19 electrons in a three-dimensional parabolic dot

N = 19 electrons have H = Σ½(pᵢ² + rᵢ²) + ΣV(rᵢⱼ) on ℝ³, in oscillator units, with V = 10/r for each of 171 pair distances r. This is Hooke's atom with ω = 1/100 in atomic units. E is the ground-state energy.

Bounds are rounded outwards (lower ones down, upper ones up). Gaps come from the printed numbers.

Filling shells gives 2 × 1.5 + 6 × 2.5 + 11 × 3.5 = 56.5 for V = 0, of which 55 is internal. Keeping fractions x of the internal kinetic energy and y of the trap leaves 55√(xy).

Tangent: convexity in r² gives 1/r ≥ 3/(2 × 5.8) − r²/(2 × 5.8³). Over 171 pairs that uses 19 × 10/5.8³ = 0.97380 of the trap, so E ≥ 1.5 + 55√0.02620 + 2565/5.8, at least 452.64.

Pairs: give them 0.9 of the kinetic energy and 0.99 of the trap, as 1.8p²/19 + 0.99r²/38 + 10/r each. Its levels are certified to be at least 2.6870 if even and 2.6928 if odd, and the Young diagram [2⁹,1] allows the most even pairs, (171 − 72)/2 = 49.5. So E ≥ 1.5 + 55√(0.1 × 0.01) + 49.5 × 2.6870 + 121.5 × 2.6928 ≥ 463.42. Giving them everything, as Hall and Post do, yields 464.14, which is better.

Onsager: centre a countercharge 19 on the centre of mass, ρ = 0, filling a ball of radius 5.8. Its potential is at least 28.5(1 − ρ²/100.92)/5.8, and its self-energy is 216.6/5.8. Spreading each electron in a ball of radius 5.8/∛19 costs at most 0.9∛19/5.8. As field energy is positive, ΣV + 0.97380 × ½Σρᵢ² ≥ 10 × (56.017 − 7.867) up to rounding, so E ≥ 1.5 + 55√0.02620 + 481.500, at least 491.90.

From above, average the C(12, 11) determinants of least quanta at internal frequency Ω. By relative quanta q, with 1/r in units of √(Ω/2π):
q | pairs | ⟨1/r⟩ | product
0 | 341/16 | 2 | 42.625
1 | 657/8 | 4/3 | 109.500
2 | 47/2 | 7/6 | 27.417
3 | 315/8 | 1 | 39.375
4 | 75/16 | 11/12 | 4.297
The sum is 223.214, so the energy is 1.5 + 27.5(Ω + 1/Ω) + 890.495√Ω, and Ω = 0.15 gives E ≤ 533.85.

Relative to the shift 533.85 − 56.5, the gaps are 17% for the tangent, 15% for pairs and 8.8% for Onsager, so 491.90 ≤ E ≤ 533.85.

For other N:
N | free | tangent point | tangent bound | radius | Onsager | Ω | upper
9 | 21.5 | 4.55 | 124.40 | 4.55 | 128.91 | 0.2 | 146.17
18 | 53 | 5.7 | 412.75 | 5.7 | 447.21 | 0.16 | 486.69
20 | 60 | 5.9 | 494.01 | 5.9 | 538.32 | 0.15 | 582.58
38 | 141 | 7.3 | 1467.25 | 7.3 | 1645.50 | 0.12 | 1739.55